Anticommuting sets for a compass model in a field on an infinite decorated chain of four sites per cell

Each site has a spin ½ with Pauli matrices X, Y, Z, and a string is a product of these. H is the sum of h over all shifts of the site numbers by multiples of 4. Enclose the ground-state energy per cell, e₀, for
  (a) h = −3Y₁Y₂ − 3X₁X₆ − 3X₂X₃ − 3X₃X₄ − 3Z₃Z₆ − 3Y₃Y₈ − Z₁ − Z₂ − Z₃ − Z₄
  (b) h = −2X₁X₂ − 2X₁X₆ − 2Z₂Z₃ − 2X₃X₄ − 2Y₃Y₆ − 2Z₃Z₈ − Z₁ − Z₂ − Z₃ − Z₄

Bounds are rounded outwards (lower ones down, upper ones up). Percentages come from the rounded numbers as printed.

(a) Giving each term its own lowest eigenvalue, e₀ ≥ −22. After averaging the state over shifts, a string and its shifts have the same mean. These terms anticommute:
  Y₁Y₂ with X₁X₆, X₂X₃, Z₁, Z₂
  X₁X₆ with Z₃Z₆, Z₁, Y₅Y₆, Z₆
  X₂X₃ with Z₃Z₆, Y₃Y₈, Z₂, Z₃
  X₃X₄ with Z₃Z₆, Y₃Y₈, Z₃, Z₄
  Z₃Z₆ with Y₃Y₈, Y₅Y₆, X₆X₇
  Y₃Y₈ with Z₃, X₇X₈, Z₈
A sum Σ aP of mutually anticommuting strings squares to Σ a², so it is at least −√(Σ a²). Splitting the terms into such groups,
  −3X₂X₃ − Z₃ − 3Y₃Y₈ ≥ −√(9 + 1 + 9) = −√19
  −3X₃X₄ − Z₄ ≥ −√(9 + 1) = −√10
  −3X₁X₆ − 3Z₃Z₆ − 3Y₅Y₆ ≥ −√(9 + 9 + 9) = −3√3
  −Z₁ − Z₂ ≥ −2 (term by term)
and e₀ ≥ −2 − 3√3 − √10 − √19 ≥ −14.7174.

Putting a = ⟨P⟩ gives Σ⟨P⟩² ≤ 1 on any such set. These inequalities can be added with weights, even where the sets overlap. The weighted sets
  3 × {Y₁Y₂, X₂X₃, Z₂}
  3 × {Y₁Y₂, X₁X₆, Z₁}
  4 × {X₁X₆, Z₃Z₆, Y₅Y₆}
  4 × {X₂X₃, Z₃Z₆, Y₃Y₈}
  1 × {X₃X₄, Z₃Z₆, Y₃Y₈}
  3 × {X₃X₄, Y₃Y₈, Z₃}
  3 × {Y₃Y₈, X₇X₈, Z₈}
add up to 10⟨Y₁Y₂⟩² + 7⟨X₁X₆⟩² + 7⟨X₂X₃⟩² + 7⟨X₃X₄⟩² + 9⟨Z₃Z₆⟩² + 11⟨Y₃Y₈⟩² + 3⟨Z₁⟩² + 3⟨Z₂⟩² + 3⟨Z₃⟩² + 3⟨Z₄⟩² ≤ 21. By Cauchy–Schwarz, with each squared coupling divided by its coefficient in that sum,
  ⟨h⟩² ≤ 21·(9/10 + 9/7 + 9/7 + 9/7 + 9/9 + 9/11 + 1/3 + 1/3 + 1/3 + 1/3) = 18269/110,
so e₀ ≥ −12.8873.

For an upper bound, take these blocks side by side (unnormalized, with Z = 1 on ↑), repeated every four sites:
  6|↑↑⟩ − 5|↑↓⟩ − 5|↓↑⟩ + 2|↓↓⟩ on sites 1 and 2, with ⟨X₁⟩ = ⟨X₂⟩ = −8/9, ⟨Z₁⟩ = ⟨Z₂⟩ = 16/45, ⟨Y₁Y₂⟩ = 13/45
  6|↑↑⟩ − 5|↑↓⟩ − 5|↓↑⟩ + 2|↓↓⟩ on sites 3 and 8, with ⟨X₃⟩ = ⟨X₈⟩ = −8/9, ⟨Z₃⟩ = ⟨Z₈⟩ = 16/45, ⟨Y₃Y₈⟩ = 13/45
A term's mean is the product of its parts' means in the blocks. This gives ⟨h⟩ = −3·(13/45) − 3·(−8/9)·(−8/9) − 3·(−8/9)·(−8/9) − 3·(−8/9)·(−8/9) − 3·(16/45)·(16/45) − 3·(13/45) − 16/45 − 16/45 − 16/45 − 16/45 = −7186/675 ≤ −10.6459.

Hence −12.8873 ≤ e₀ ≤ −10.6459, a gap of 21% of the trial energy's depth below the spectrum's mean (at 0). A ring of 12 sites gives −11.226 (uncertified).

(b) Term by term, e₀ ≥ −16. These terms anticommute:
  X₁X₂ with Z₂Z₃, Z₁, Z₂
  X₁X₆ with Y₃Y₆, Z₁, Z₆Z₇, Z₆
  Z₂Z₃ with X₃X₄, Y₃Y₆
  X₃X₄ with Y₃Y₆, Z₃Z₈, Z₃, Z₄
  Y₃Y₆ with Z₃Z₈, Z₃, X₅X₆, Z₆Z₇, Z₆
  Z₃Z₈ with X₇X₈
Grouping the terms,
  −2X₁X₂ − Z₂ ≥ −√(4 + 1) = −√5
  −2X₁X₆ − 2Y₃Y₆ − 2Z₆Z₇ ≥ −√(4 + 4 + 4) = −2√3
  −2X₇X₈ − 2Z₃Z₈ ≥ −√(4 + 4) = −2√2
  −Z₁ − Z₃ − Z₄ ≥ −3 (term by term)
and e₀ ≥ −3 − 2√2 − 2√3 − √5 ≥ −11.5286.

The weighted sets
  4 × {X₁X₂, Z₁}
  3 × {X₃X₄, Z₄}
  3 × {X₃X₄, Y₃Y₆, Z₃}
  4 × {X₁X₆, Y₃Y₆, Z₆}
  4 × {X₁X₆, Y₃Y₆, Z₆Z₇}
  4 × {Y₃Y₆, X₅X₆, Z₆Z₇}
  6 × {X₃X₄, Y₃Y₆, Z₃Z₈}
add up to 8⟨X₁X₂⟩² + 8⟨X₁X₆⟩² + 8⟨Z₂Z₃⟩² + 12⟨X₃X₄⟩² + 21⟨Y₃Y₆⟩² + 6⟨Z₃Z₈⟩² + 4⟨Z₁⟩² + 4⟨Z₂⟩² + 3⟨Z₃⟩² + 3⟨Z₄⟩² ≤ 28. By Cauchy–Schwarz,
  ⟨h⟩² ≤ 28·(4/8 + 4/8 + 4/8 + 4/12 + 4/21 + 4/6 + 1/4 + 1/4 + 1/3 + 1/3) = 108,
so e₀ ≥ −6√3 ≥ −10.3924.

For an upper bound, take these blocks side by side, repeated every four sites:
  4|↑⟩ + 3|↓⟩ on site 1, with ⟨X₁⟩ = 24/25, ⟨Z₁⟩ = 7/25
  7|↑↑↑⟩ + 3|↑↑↓⟩ − |↓↑↓⟩ + |↓↓↑⟩ on sites 3, 4 and 6, with ⟨Z₃⟩ = 14/15, ⟨Z₄⟩ = 29/30, ⟨X₆⟩ = 7/10, ⟨Z₆⟩ = 2/3, ⟨X₃X₄⟩ = ⟨Y₃Y₆⟩ = 7/30
This gives ⟨h⟩ = −2·(24/25)·(7/10) − 2·(24/25)·(7/10) − 2·(2/3)·(14/15) − 2·(7/30) − 2·(7/30) − 2·(14/15)·(29/30) − 7/25 − 2/3 − 14/15 − 29/30 ≤ −9.5168.

Hence −10.3924 ≤ e₀ ≤ −9.5168, a gap of 9.2% of the trial energy's depth below the spectrum's mean (at 0). A ring of 12 sites gives −9.735.